Weighted clusters for the spin-1 bilinear-biquadratic model on the kagome lattice with centred hexagons, J = (1, 0.3), b = 0.5

Spins 1 sit on the infinite kagome lattice with centred hexagons. Its 2D cell has four sites (A1 to A3, B), and A2(0,1) is A2 shifted by (0,1) cells. Each cell's twelve bonds form two symmetry classes:
class 1, J₁ = 1: A1–A2, A1–A2(0,1), A1–A3, A1–A3(−1,1), A2–A3, A2–A3(−1,0) (making a connected net)
class 2, J₂ = 0.3: A1–B, A1–B(−1,0), A2–B(−1,0), A2–B(0,−1), A3–B, A3–B(0,−1) (spokes, making a connected net)
H = Σ J [Sᵢ·Sⱼ + b (Sᵢ·Sⱼ)²] counts each bond once, with b = 0.5 and ħ = 1. Bound the ground-state energy per site, e.

Bounds are rounded outwards (lower ones down, upper ones up), and a tiny safety margin can shift even round values. Unless stated otherwise, gaps and percentages come from the printed numbers.

Let c₁, c₂ be the means of ⟨S·S⟩ over each class and q₁, q₂ those of ⟨(S·S)²⟩ over each class. Then e = 1.5 c₁ + 0.45 c₂ + 0.75 q₁ + 0.225 q₂. One bond has S·S = −2, −1, 1 at total spin 0, 1, 2, with levels 0, −0.5, 1.5 in class 1; 0, −0.15, 0.45 in class 2. Term by term, e ≥ −(3/2) × 0.5 − (3/2) × 0.15 = −0.9750.

Any state bounds e from above. These repeat a unit along the given cell vectors, perhaps with commuting or disjoint gates on top, so that interval arithmetic can evaluate them on the infinite lattice.
optimized unit | repeated by | e ≤
twelve unentangled spins | (1,1) (1,−2) | 0.5162
one 10-site and two 1-site clusters | (1,1) (1,−2) | 0.2878
one 10-site and two 1-site clusters joined by three 3-site gates | (1,1) (1,−2) | 0.2183

For Anderson's cluster bound, spread one cell's total couplings, 6 for c₁, 1.8 for c₂, 3 for q₁ and 0.9 for q₂, over the matching terms in a cluster, to make an operator W. Averaged over its symmetry copies, ⟨W⟩ = 4e in the ground state, so e ≥ λ/4 for its lowest eigenvalue λ. The weights can be tuned, and other terms added with weights that cancel over equivalent places, since neither changes that average. These are six of 40 clusters tried with tuned weights, each the best trade-off of bound and simplicity in its size range, except IV, picked as a weaker contrast:
I, B with three of its six neighbours: B, A1, A3, A2(0,1)
II, A1 with four of its six neighbours: A1, A2, A3, B(−1,0), A3(−1,1)
III, A1 with its six neighbours: A1, B, B(−1,0), A2, A3, A2(0,1), A3(−1,1)
IV, B with its six neighbours: B, A1, A3, A1(1,0), A2(1,0), A2(0,1), A3(0,1)
V, a class-1 triangle with five of its nine neighbours: A1, A2, A3, B, B(−1,0), B(0,−1), A1(0,−1), A3(−1,0)
VI, a class-1 triangle with seven of its nine neighbours: A1, A2, A3, B, B(−1,0), B(0,−1), A1(1,−1), A3(−1,1), A2(1,0), A2(0,1)

The table has certified lower bounds on e, with the number of free weights in brackets. The gap is from a row's best bound to the best trial state's energy, relative to 1.0817, that state's depth below the infinite-temperature energy 1.3.
cluster | sites | bonds by class | equal weights | tuned weights | added pair terms | added four-site terms | gap | seconds
I | 4 | 2+3 | −0.4501 | −0.4501 (2) | none free | none free | 62% | <0.1
II | 5 | 4+3 | −0.3367 | −0.1654 (10) | none free | −0.1639 (12) | 35% | 0.1
III | 7 | 6+6 | −0.1407 | 0.0336 (4) | none free | 0.0342 (5) | 17% | 0.3
IV | 7 | 6+6 | −0.2581 | none free | none free | none free | 44% | <0.1
V | 8 | 6+8 | −0.1676 | 0.0340 (12) | 0.0497 (18) | 0.0578 (57) | 15% | 6
VI | 10 | 9+10 | −0.1129 | 0.0571 (16) | 0.0705 (30) | not run | 14% | 33
On VI, tuned weights close 51% of the gap from −0.1129 and added pair terms 4.0%. The 5 sites of II beat the 7 of IV by 0.0942.

Number the sites of V from 1 to 8. Each row's terms share its weight evenly.
for | terms | equal weight | mean in a ground state of that W | tuned weight
c₁ | 1–2, 2–3 | 2 | −0.586 | 2.8885
c₁ | 1–3 | 1 | −0.972 | 0.1149
c₁ | 2–7, 2–8 | 2 | −0.800 | 2.8749
c₁ | 7–8 | 1 | −0.982 | 0.1217
c₂ | 1–4, 3–4 | 0.45 | −0.797 | 0.0178
c₂ | 1–5, 3–6 | 0.45 | −0.413 | 0.1354
c₂ | 2–5, 2–6 | 0.45 | −0.006 | 1.5064
c₂ | 5–8, 6–7 | 0.45 | −0.406 | 0.1404
q₁ | 1–2, 2–3 | 1 | 1.295 | 1.6183
q₁ | 1–3 | 0.5 | 1.061 | −0.1191
q₁ | 2–7, 2–8 | 1 | 1.180 | 1.6183
q₁ | 7–8 | 0.5 | 1.065 | −0.1175
q₂ | 1–4, 3–4 | 0.225 | 1.186 | 0.0402
q₂ | 1–5, 3–6 | 0.225 | 1.522 | −0.0504
q₂ | 2–5, 2–6 | 0.225 | 1.289 | 0.9574
q₂ | 5–8, 6–7 | 0.225 | 1.540 | −0.0472
Equal weights let c₁ be −0.982 on 7–8 but −0.586 on the equivalent 1–2. Tuning gives these two terms the weights 0.12 and 1.4, and both means become −0.698 in a mixture of the tuned W's lowest states. For total Sᶻ = 0, 1, 2, 3, 4, W's lowest levels are 0.1363, 0.1363, 0.1363, 0.1363, 0.1363, and no other sector goes below the least of them. With these rounded weights, interval Cholesky factorization proves W ≥ 0.1362, so e ≥ 0.0340.

That optimum still tells apart operators that the lattice makes equivalent. Added terms equalize the sets (a), (b) and (c) in turn, each the best of up to four tried, using five of the six further free weights.
set | added terms | mean just before its turn | weight
(a) | S·S on 1–6, 3–5 | 0.857 | 0.1468
(a) | S·S on 2–4 | 0.542 | −0.2613
(a) | S·S on 5–7, 6–8 | 0.859 | 0.1145
(b) | S·S on 4–5, 4–6 | −0.839 | −0.068
(b) | S·S on 5–6 | −0.036 | 0.068
(c) | (S·S)² on 1–6, 3–5 | 1.122 | 0.0014
(c) | (S·S)² on 2–4 | 1.141 | 0.0229
(c) | (S·S)² on 5–7, 6–8 | 1.117 | −0.0243
The 16 earlier weights are now 2.904, 0.1097, 2.8884, 0.0979, −0.1483, 0.1477, 1.6861, 0.1145, 1.5545, −0.1498, 1.7682, −0.1729, 0.0314, −0.0369, 0.9295, −0.024. With this rounding, W ≥ 0.1989, so e ≥ 0.0497, a gain of 0.0157. With unrounded weights, the three steps bring 54.4%, 45.2% and 0.4% of the gain.

The best lower bound is the table's entry for VI with added pair terms, whose certificate isn't printed. So 0.0705 ≤ e ≤ 0.2183, which is 0.2979 to 0.4457 below the unentangled state's 0.5162. Diagonalizing 12 sites with periods (1,1) (1,−2) gives an uncertified 0.1115.
uncertified mean | optimum of cluster VI | best trial state | difference × coefficient in e
c₁ | −0.6782 | −0.6314 | 0.0702
c₂ | −0.4390 | −0.3699 | 0.0311
q₁ | 1.3053 | 1.3428 | 0.0281
q₂ | 1.3618 | 1.4434 | 0.0184
The last column adds up to 0.1478, which is cluster VI's gap.

Retuning cluster V, without added terms, at other values of b gives these bounds, beside its uncertified means:
b | e ≥ | c₁ | c₂ | q₁ | q₂
−0.1 | −1.6663 | −0.72 | −0.59 | 1.69 | 1.65
0.1 | −1.0519 | −0.73 | −0.54 | 1.48 | 1.52
0.3 | −0.4924 | −0.72 | −0.49 | 1.37 | 1.45
0.7 | 0.5361 | −0.67 | −0.41 | 1.23 | 1.36
0.9 | 1.0183 | −0.63 | −0.36 | 1.18 | 1.32
1.3 | 1.8760 | −0.48 | −0.15 | 1.04 | 1.08
Used as a trial state at another b, the original ground state has energy e + (1.5 q₁ + 0.45 q₂)(b − 0.5), which can't be below that row's bound. Since e ≤ 0.2183, b = 1.3 gives 1.5 q₁ + 0.45 q₂ ≥ (1.8760 − 0.2183)/0.8 ≥ 2.072 and b = −0.1 gives 1.5 q₁ + 0.45 q₂ ≤ (−1.6663 − 0.2183)/(−0.6) ≤ 3.141.